A particle in a floor plan of twelve rectangles

· A B · · ·
C D E F G H
I J K L · ·

The columns are 1, 1, 4, 1, 2 and 2 wide, and the rows, from the top, 1, 4 and 3 high. Bound the lowest eigenvalue λ of the continuum −∇² in the lettered region, with ψ = 0 on its walls. Is the five-point finite-difference eigenvalue a bound here?

Bounds are rounded outwards (lower ones down, upper ones up). Gaps and percentages come from the printed bounds.

Enlarging the region lowers λ, so the enclosing 11×8 box gives λ ≥ π²(1/121 + 1/64) ≥ 0.2357. Rounding it into a disc of the same area 70 also lowers it (Faber–Krahn), so λ ≥ 2.4048²π/70 ≥ 0.2595. Along a wall-to-wall chord of length ℓ, the kinetic energy is at least π²/ℓ² per unit probability. Summed over the axis-parallel chords through a point, 1/ℓ² is 1/121 + 1/64 = 185/7744 in D and E; 1/121 + 1/49 = 170/5929 in C and F; 1/64 + 1/49 = 113/3136 in J and K; 1/49 + 1/49 = 2/49 in I and L; 1/64 + 1/25 = 89/1600 in A and B; 1/121 + 1/16 = 137/1936 in G and H. So λ ≥ 185π²/7744 ≥ 0.2357.

The inscribed 7×7 rectangle CDEFIJKL gives λ ≤ 2π²/49 ≤ 0.4029. A better trial state mixes the normalized ground states of three rectangles, each extended by zero: u₁ on CDEFIJKL (7×7, level 0.4029), u₂ on ABDEJK (5×8, level 0.5490) and u₃ on CDEFGH (11×4, level 0.6985). Where they overlap, (∫uᵢuⱼ, ∫∇uᵢ·∇uⱼ) is (0.926, 0.330) for u₁u₂; (0.540, 0.154) for u₁u₃; (0.539, 0.128) for u₂u₃. These are rounded to the safe side, and ψ = 10u₁ + 3u₂ + 2u₃ has ∫ψ² ≥ 196.628 and ∫|∇ψ|² ≤ 75.521, so λ ≤ 0.3841.

Hersch's method gives each shared edge its own number p, and adds p∫ψ² over that edge to the energy on one side and −p∫ψ² on the other, which changes nothing in total. Each rectangle then separates into intervals with these Robin coefficients at their ends (∞ at walls), and λ is at least the lowest rectangle's level. The table gives each interval's two coefficients and its ground state, with rounded constants and coordinates measured within the rectangle, and adds up the exact levels, each rounded down.

rectangle | x ends: ground state | y ends: ground state | level ≥
A | (∞, −0.69): sin(0.935x) | (−1.17, ∞): sinh(0.726(1−y)) | 0.874 − 0.528 = 0.346
B | (0.69, ∞): sin(0.605(4−x)) | (−1.01, ∞): sinh(0.173(1−y)) | 0.366 − 0.031 = 0.335
C | (∞, −0.97): sin(0.299x) | (0.21, ∞): sin(0.493(4−y)) | 0.089 + 0.243 = 0.332
D | (0.97, −0.39): sin(0.411x + 0.40) | (0.14, 1.17): sin(0.396(4−y) + 0.33) | 0.168 + 0.156 = 0.324
E | (0.39, 0.39): cos(0.392x − 0.78) | (0.19, 1.01): sin(0.406(4−y) + 0.38) | 0.153 + 0.165 = 0.318
F | (−0.39, 0.55): sinh(0.227(1−x) + 0.44) | (0.72, ∞): sin(0.610(4−y)) | −0.052 + 0.371 = 0.319
G | (−0.55, 0.68): sinh(0.535(2−x) + 1.1) | (∞, ∞): sin(πy/4) | −0.286 + 0.616 = 0.330
H | (−0.68, ∞): sinh(0.539(2−x)) | (∞, ∞): sin(πy/4) | −0.291 + 0.616 = 0.325
I | (∞, −0.93): sin(0.455x) | (∞, −0.21): sin(0.339y) | 0.207 + 0.114 = 0.321
J | (0.93, −0.39): sin(0.387x + 0.39) | (∞, −0.14): sin(0.415y) | 0.150 + 0.172 = 0.322
K | (0.39, 0.71): sin(0.437(4−x) + 0.55) | (∞, −0.19): sin(0.363y) | 0.190 + 0.131 = 0.321
L | (−0.71, ∞): sin(0.906(1−x)) | (∞, −0.72): sinh(0.699y) | 0.821 − 0.488 = 0.333

Hence λ ≥ 0.318, set by E. Subdividing tightens this. Each row below uses the optimal p on its grid for the lower bound, and Rayleigh–Ritz with piecewise biquadratic functions for the upper one. Graded parts grow as 1:3:5:… from both ends.

parts per side | numbers p | functions | lower | upper | gap/upper | time
1 | 15 | 31 | 0.320 | 0.338 | 5.3% | 9 ms
2 equal | 78 | 157 | 0.323 | 0.334 | 3.3% | 20 ms
4 equal | 348 | 697 | 0.3275 | 0.3326 | 1.5% | 40 ms
8 equal | 1464 | 2929 | 0.3298 | 0.3322 | 0.72% | 0.1 s
8 graded | 1464 | 2929 | 0.3308 | 0.3319 | 0.33% | 0.1 s
16 graded | 6000 | 12001 | 0.33155 | 0.33186 | 0.093% | 0.7 s

The certificate's 0.318 closes 81% of the gap between Faber–Krahn's 0.2595 and the upper bound 0.33186.

On a box, the five-point Laplacian always underestimates λ. On this region it gives, in floating point:

spacing | inner points | eigenvalue | verdict
1/2 | 243 | 0.33456 | too high
1/3 | 574 | 0.33361 | too high
1/4 | 1045 | 0.33312 | too high
1/6 | 2407 | 0.33263 | too high
1/8 | 4329 | 0.33240 | too high
1/12 | 9853 | 0.33218 | too high

So it is not a lower bound here.